Anticommutation bounds for the Kitaev–Γ model on a 12-site fragment of the honeycomb lattice

With Pauli matrices X, Y, Z on 12 sites, H is the sum of
−3XᵢXⱼ + YᵢZⱼ + ZᵢYⱼ on i–j = 2–3, 4–7, 5–8, 6–9, 10–12
−3YᵢYⱼ + XᵢZⱼ + ZᵢXⱼ on i–j = 3–6, 4–5, 8–9, 10–11
−3ZᵢZⱼ + XᵢYⱼ + YᵢXⱼ on i–j = 1–3, 2–5, 7–10, 8–11
Bound its lowest eigenvalue E₀.

Bounds, including those on the stars' eigenvalues, are rounded outwards (lower ones down, upper ones up). Percentages come from the printed bounds.

The 39 terms alone give E₀ ≥ −13×3 − 26×1 = −65. If strings P anticommute in pairs, (Σ cP)² = Σ c². Split H into such groups, and add up their minima:
  −3X₂X₃ − 3Y₃Y₆ − 3Z₁Z₃ ≥ −√27
  Y₂Z₃ + X₃Z₆ + X₁Y₃ ≥ −√3
  Z₂Y₃ + Z₃X₆ + Y₁X₃ ≥ −√3
  −3X₄X₇ + Z₄X₅ ≥ −√10
  −3X₅X₈ − 3Y₄Y₅ − 3Z₂Z₅ ≥ −√27
  Y₅Z₈ + X₄Z₅ + Y₂X₅ ≥ −√3
  Z₅Y₈ + X₈Z₉ − 3Z₈Z₁₁ ≥ −√11
  −3X₆X₉ − 3Y₈Y₉ ≥ −√18
  −3X₁₀X₁₂ − 3Y₁₀Y₁₁ − 3Z₇Z₁₀ ≥ −√27
  Y₁₀Z₁₂ + Z₁₀X₁₁ + Y₇X₁₀ ≥ −√3
  Z₁₀Y₁₂ + X₁₀Z₁₁ + X₇Y₁₀ ≥ −√3
  Z₈X₉ + Y₈X₁₁ ≥ −√2
  the 6 terms left, one by one, ≥ −6
So E₀ ≥ −3×√27 − 5×√3 − √10 − 6×1 − √11 − √18 − √2 ≥ −42.385.

Halving some terms between two groups does better:
  −3X₂X₃ − 3Y₃Y₆ − 3Z₁Z₃ ≥ −√27
  Y₂Z₃ + X₃Z₆ + X₁Y₃ ≥ −√3
  Z₂Y₃ + Z₃X₆ + Y₁X₃ ≥ −√3
  −3X₄X₇ − 1.5Y₄Y₅ ≥ −√11.25
  Y₄Z₇ + 0.5Z₄X₅ ≥ −√1.25
  Z₄Y₇ + 0.5X₄Z₅ ≥ −√1.25
  −1.5X₅X₈ − 1.5Y₄Y₅ − 3Z₂Z₅ ≥ −√13.5
  −1.5X₅X₈ − 1.5Y₈Y₉ − 3Z₈Z₁₁ ≥ −√13.5
  0.5Y₅Z₈ + 0.5X₄Z₅ + Y₂X₅ ≥ −√1.5
  0.5Y₅Z₈ + 0.5X₈Z₉ + Y₈X₁₁ ≥ −√1.5
  0.5Z₅Y₈ + 0.5Z₄X₅ + X₂Y₅ ≥ −√1.5
  0.5Z₅Y₈ + 0.5Z₈X₉ + X₈Y₁₁ ≥ −√1.5
  −3X₆X₉ − 1.5Y₈Y₉ ≥ −√11.25
  Y₆Z₉ + 0.5Z₈X₉ ≥ −√1.25
  Z₆Y₉ + 0.5X₈Z₉ ≥ −√1.25
  −3X₁₀X₁₂ − 3Y₁₀Y₁₁ − 3Z₇Z₁₀ ≥ −√27
  Y₁₀Z₁₂ + Z₁₀X₁₁ + Y₇X₁₀ ≥ −√3
  Z₁₀Y₁₂ + X₁₀Z₁₁ + X₇Y₁₀ ≥ −√3
So E₀ ≥ −2×√27 − 4×√3 − 2×√11.25 − 4×√1.25 − 2×√13.5 − 4×√1.5 ≥ −40.749.

Or split H into stars, each with half of each of one site's bonds. Their lowest eigenvalues are at least −2.5 for {1,12}, −3.373 for {2,4,6,7,9,11} and −4.202 for {3,5,8,10}, so E₀ ≥ −42.046.

From above, take a stabilizer state with X₄X₇ = X₆X₉ = X₁₀X₁₂ = Z₁Z₃ = Z₂Z₅ = Z₈Z₁₁ = +1 and Y₄Z₇ = Y₆Z₉ = Y₁₀Z₁₂ = X₁Y₃ = X₂Y₅ = X₈Y₁₁ = −1. Then Z₄Y₇ = X₄X₇·Y₄Z₇ = −1, Z₆Y₉ = X₆X₉·Y₆Z₉ = −1, Z₁₀Y₁₂ = X₁₀X₁₂·Y₁₀Z₁₂ = −1, Y₁X₃ = Z₁Z₃·X₁Y₃ = −1, Y₂X₅ = Z₂Z₅·X₂Y₅ = −1 and Y₈X₁₁ = Z₈Z₁₁·X₈Y₁₁ = −1. The other 21 terms average 0, as each anticommutes with one of these (X₂X₃ with Z₁Z₃, Y₂Z₃ with X₁Y₃, Z₂Y₃ with Z₁Z₃, X₅X₈ with Z₂Z₅, Y₅Z₈ with Z₂Z₅, Z₅Y₈ with X₂Y₅, Y₃Y₆ with X₆X₉, X₃Z₆ with X₆X₉, …). So E₀ ≤ −6×3 − 12×1 = −30.

A Lanczos vector on 4096 states certifies E₀ ≤ −36.12700. Relative to that upper bound, the groups are 13% off, the stars 16% and the stabilizer state 17%. A moment bound minimizes ⟨H⟩ requiring only ⟨O†O⟩ ≥ 0, for O in the span of 1 and:
  the 36 single Paulis (594 moments after symmetry, 0.1 s): E₀ ≥ −63.153, 75% off
  the 39 terms, knowing only which anticommute (Lovász): E₀ ≥ −40.592, 12% off
  the terms, with their true products (633 moments, 0.2 s): E₀ ≥ −39.807, 10% off

Uncertified means of each type of term:
term | Lovász | last relaxation | a ground state
XX | 0.672 | 0.659 | 0.633
YZ | −0.672 | −0.662 | −0.606
ZY | −0.672 | −0.660 | −0.588
YY | 0.524 | 0.518 | 0.424
XZ | −0.524 | −0.496 | −0.346
ZX | −0.524 | −0.502 | −0.346
ZZ | 0.666 | 0.662 | 0.649
XY | −0.666 | −0.652 | −0.638
YX | −0.666 | −0.640 | −0.615